The saturation field of the periodic Anderson model on the two-leg ladder

Spin-½ electrons move on an infinite one-dimensional lattice with sites A and B in each cell. Each site i also has a second orbital, labelled i′. Each cell's bonds, with the far end's cell offset in brackets, are of two types:
  α (legs): A–A(1), B–B(1)
  β (rungs): A–B
Each site has three bonds.

  H = −Σ_bonds t T_ij + Σ_sites [U₂ d_i′ + ε′ n_i′ − v T_ii′],

with T_ij = Σ_σ (c†_iσ c_jσ + h.c.), n_i = n_i↑ + n_i↓ and d_i = n_i↑ n_i↓. Here t = 1, U₂ = 6, ε′ = −3 and v = 1.5. There are n = 2 electrons per site, or 4 per cell. A field adds −ω times the total Sᶻ. What is the least ω = ω_c at which the state with all spins up is a ground state?

Bounds are rounded outwards (lower ones down, upper ones up), and Lanczos's values of Δ up. Percentages come from the printed bounds.

A lower bound on ω_c. The polarized state cannot hop, and is an eigenstate of H with energy −3 per site. If one flipped spin changes H by Δ, a dilute gas of them wins for ω < −Δ. Apply S⁻_A − S⁻_B, summed over the cells R with phase exp(ikR) at k = π. Lanczos's recursion from this state has the diagonal elements 0, 9/11, ≈0.90425, ≈1.7432, ≈1.6373 and squared couplings 16.5, 14573/726, ≈15.813, ≈18.227. Numbers marked ≈ are rounded from exact fractions, which the later steps use. Two vectors give Δ = 9/22 − √(81/484 + 16.5) ≤ −3.6734, and further ones −5.4103, −6.0238 and −6.3029.
A larger basis has every configuration, up to translation, that H reaches in a few steps from a flip within one site. With 152 of them, the lowest Δ is about −3.211 at k = 0, −3.917 at π/6, −4.757 at π/3, −5.490 at π/2, −6.058 at 2π/3, −6.417 at 5π/6 and −6.540 at π. At k = π the proved bounds are:
steps | configurations | ω_c is at least
1 | 26 | 4.3518
2 | 56 | 5.8107
3 | 88 | 6.2693
4 | 120 | 6.4511
6 | 184 | 6.5900
9 | 280 | 6.6549
12 | 376 | 6.6782
The flip can also fall apart. A hole at k = π changes H by at most −3.3541, and a distant down electron at k = 0 by at most −3.3541, so ω_c ≥ 6.7082, which is better.

An upper bound. Spread the terms of one cell of H − ωSᶻ over equivalent places in a cluster operator h, or in several (I, II, …). The whole is then a positive sum of symmetric copies of these, so if all spins up is lowest in each, it is an exact ground state. The table has the least ω for which this was proved, with each type of term's total shared equally and with the shares optimized. In equal sharing, each of several clusters counts once for every symmetric copy that it has per cell. All sites are equivalent. Sites are named by position, so B1 is site B of cell 1.
row | sites | bonds | equal weights | optimized | excess over 6.7082 | seconds
(a) | A0 B0; A0 A1 | 1β; 1α | 6.725 | 6.725 | 0.25% | 0.2
(b) | A0 B0 A1 | 1α 1β | 7.392 | 6.720 | 0.18% | 0.4
(c) | A0 B0 A1 B1 | 2α 2β | 6.717 | 6.717 | 0.13% | 6
(d) | A0 A1 B1 A2 | 2α 1β | 7.599 | 6.717 | 0.13% | 16

Row (a), with sites numbered from 1 as listed, has bonds β 12 in I and α 12 in II. At ω = 6.73, take
  h on I = −(T_11′ + T_22′)/2 − T_12 + 4(d_1′ + d_2′)/2 − 2(n_1′ + n_2′)/2 − 4.487(Sᶻ_1 + Sᶻ_2)/2 − 4.487(Sᶻ_1′ + Sᶻ_2′)/2.
  h on II = −2(T_11′ + T_22′)/2 − 2 T_12 + 8(d_1′ + d_2′)/2 − 4(n_1′ + n_2′)/2 − 8.973(Sᶻ_1 + Sᶻ_2)/2 − 8.973(Sᶻ_1′ + Sᶻ_2′)/2.
All spins up has −6.487 and −12.973. With Sᶻ lower by ½, 1, 3/2, … the lowest levels exceed that by about 0.004, 0.002, 1.52, 2.16, 3.77, 4.49, 6.73, 8.97 on I; 0.007, 0.003, 3.05, 4.33, 7.53, 8.98, 13.47, 17.95 on II. So ω_c ≤ 6.73. The table's 6.725 has a separate certificate, not shown, with less rounded coefficients.

Result: 6.7082 ≤ ω_c ≤ 6.717. So no larger complex can lie more than 0.0088 per flip below the best of the trial states. The upper bound comes from row (c), by a separate certificate that is not shown.